A rank-one comparison for the transverse-field Ising model on a graph of five sites and seven bonds

Each site has a spin ½ with Pauli matrices X, Y, Z, and a string is a product of these. Enclose the lowest eigenvalue E₀ of
  (a) H = 2Z₁Z₂ + Z₁Z₃ + 2Z₁Z₄ + Z₂Z₃ + Z₂Z₄ + 2Z₃Z₄ + 2Z₄Z₅ − 5X₁ − 5X₂ − 6X₃ − 5X₄ − 5X₅
  (b) H = −Z₁Z₂ − Z₁Z₃ − Z₁Z₄ − Z₂Z₃ − Z₂Z₄ − Z₃Z₄ − 2Z₄Z₅ − 2X₁ − 2X₂ − 2X₃ − 2X₄ − 2X₅
  (c) H = 2Z₁Z₂ + 2Z₁Z₃ + 2Z₁Z₄ + 2Z₂Z₃ + 2Z₂Z₄ + 2Z₃Z₄ + 2Z₄Z₅ − 3X₁ − 3X₂ − 3X₃ − 3X₄ − 3X₅

Bounds, including intermediate ones, are rounded outwards (lower ones down, upper ones up). Percentages come from the rounded numbers as printed.

(a) Write H = T + V, with T the field. Flipping all spins changes neither. In the Z basis and in binary order from all up, with the first spin kept up, V = 11, 7, −3, 1, 3, −1, −3, 1, 3, −1, −7, −3, −1, −5, −3, 1. Adding the two minima gives E₀ ≥ −26 − 7 = −33.

By Perron–Frobenius the ground state is even under that flip, and an even excitation of T's ground state φ reverses at least two X's. In the even sector, T's lowest level is −26 and its next is Δ = 2(5 + 5) = 20 higher, so there T ≥ −6 − 20|φ⟩⟨φ|. With D = V + 20.83, this gives H + 26.83 ≥ D − Δ|φ⟩⟨φ|. As D is positive, the right side is nonnegative just when ⟨φ|D⁻¹|φ⟩ ≤ 1/Δ, and φ weights all configurations equally. Counting equal values of V together, 16⟨φ|D⁻¹|φ⟩ is
  1/13.83 + 1/15.83 + 4/17.83 + 3/19.83 + 3/21.83 + 2/23.83 + 1/27.83 + 1/31.83 ≤ 0.7999 ≤ 16/20,
which proves E₀ ≥ −26.83.

For an upper bound, take these blocks side by side (unnormalized, with Z = 1 on ↑):
  4|↑↑⟩ + 5|↑↓⟩ + 5|↓↑⟩ + 4|↓↓⟩ on sites 1 and 2, with ⟨X₁⟩ = ⟨X₂⟩ = 40/41, ⟨Z₁⟩ = ⟨Z₂⟩ = 0, ⟨Z₁Z₂⟩ = −9/41
  4|↑↑↑⟩ + 5|↑↑↓⟩ + 6|↑↓↑⟩ + 5|↑↓↓⟩ + 5|↓↑↑⟩ + 6|↓↑↓⟩ + 5|↓↓↑⟩ + 4|↓↓↓⟩ on sites 3, 4 and 5, with ⟨X₃⟩ = ⟨X₅⟩ = 50/51, ⟨Z₃⟩ = ⟨Z₄⟩ = 0, ⟨X₄⟩ = 49/51, ⟨Z₃Z₄⟩ = ⟨Z₄Z₅⟩ = −10/51
A term's mean is the product of its parts' means in the blocks. This gives ⟨H⟩ = 2·(−9/41) + 2·(−10/51) + 2·(−10/51) − 5·(40/41) − 5·(40/41) − 6·(50/51) − 5·(49/51) − 5·(50/51) ≤ −26.5676.

Hence −26.83 ≤ E₀ ≤ −26.5676, a gap of 46% of the trial energy's depth below the lowest level of the field alone (at −26). Numerically (uncertified) E₀ ≈ −26.7953, so the upper bound has 87% of the slack.

(b) Now V = −8, −4, 2, −2, −2, 2, 4, 0, −2, 2, 4, 0, 0, 4, 2, −2. Adding the two minima gives E₀ ≥ −10 − 8 = −18.

In the even sector, T's lowest level is −10 and its next is Δ = 2(2 + 2) = 8 higher, so there T ≥ −2 − 8|φ⟩⟨φ|. With D = V + 10.04, this gives H + 12.04 ≥ D − Δ|φ⟩⟨φ|. Then 16⟨φ|D⁻¹|φ⟩ is
  1/2.04 + 1/6.04 + 4/8.04 + 3/10.04 + 4/12.04 + 3/14.04 ≤ 1.9980 ≤ 16/8,
which proves E₀ ≥ −12.04.

For an upper bound, take these blocks side by side:
  6|↑↑↑⟩ + 2|↑↑↓⟩ + 2|↑↓↑⟩ + |↑↓↓⟩ + 2|↓↑↑⟩ + |↓↑↓⟩ + |↓↓↑⟩ + |↓↓↓⟩ on sites 1, 2 and 3, with ⟨X₁⟩ = ⟨X₂⟩ = ⟨X₃⟩ = 17/26, ⟨Z₁⟩ = ⟨Z₂⟩ = ⟨Z₃⟩ = 19/26, ⟨Z₁Z₂⟩ = ⟨Z₁Z₃⟩ = ⟨Z₂Z₃⟩ = 8/13
  4|↑↑⟩ + 2|↑↓⟩ + |↓↑⟩ + |↓↓⟩ on sites 4 and 5, with ⟨X₄⟩ = ⟨Z₄Z₅⟩ = 6/11, ⟨Z₄⟩ = ⟨X₅⟩ = 9/11
This gives ⟨H⟩ = −8/13 − 8/13 − (19/26)·(9/11) − 8/13 − (19/26)·(9/11) − (19/26)·(9/11) − 2·(6/11) − 2·(17/26) − 2·(17/26) − 2·(17/26) − 2·(6/11) − 2·(9/11) = −3255/286 ≤ −11.3811.

Hence −12.04 ≤ E₀ ≤ −11.3811, a gap of 48% of the trial energy's depth below the lowest level of the field alone (at −10). Numerically E₀ ≈ −11.7984, so the upper bound has 63% of the slack.

(c) Now V = 14, 10, −2, 2, 2, −2, −6, −2, 2, −2, −6, −2, −2, −6, −2, 2. Adding the two minima gives E₀ ≥ −15 − 6 = −21.

In the even sector, T's lowest level is −15 and its next is Δ = 2(3 + 3) = 12 higher, so there T ≥ −3 − 12|φ⟩⟨φ|. With D = V + 13.6, this gives H + 16.6 ≥ D − Δ|φ⟩⟨φ|. Then 16⟨φ|D⁻¹|φ⟩ is
  3/7.6 + 7/11.6 + 4/15.6 + 1/23.6 + 1/27.6 ≤ 1.3333 ≤ 16/12,
which proves E₀ ≥ −16.6.

For an upper bound, take these blocks side by side:
  3|↑↑⟩ + 4|↑↓⟩ + 4|↓↑⟩ + 3|↓↓⟩ on sites 1 and 2, with ⟨X₁⟩ = ⟨X₂⟩ = 24/25, ⟨Z₁⟩ = ⟨Z₂⟩ = 0, ⟨Z₁Z₂⟩ = −7/25
  3|↑↑↑⟩ + 4|↑↑↓⟩ + 6|↑↓↑⟩ + 4|↑↓↓⟩ + 4|↓↑↑⟩ + 6|↓↑↓⟩ + 4|↓↓↑⟩ + 3|↓↓↓⟩ on sites 3, 4 and 5, with ⟨X₃⟩ = ⟨X₅⟩ = 72/77, ⟨Z₃⟩ = ⟨Z₄⟩ = 0, ⟨X₄⟩ = 68/77, ⟨Z₃Z₄⟩ = ⟨Z₄Z₅⟩ = −27/77
This gives ⟨H⟩ = 2·(−7/25) + 2·(−27/77) + 2·(−27/77) − 3·(24/25) − 3·(24/25) − 3·(72/77) − 3·(68/77) − 3·(72/77) ≤ −15.9823.

Hence −16.6 ≤ E₀ ≤ −15.9823, a gap of 63% of the trial energy's depth below the lowest level of the field alone (at −15). Numerically E₀ ≈ −16.5271, so the upper bound has 88% of the slack.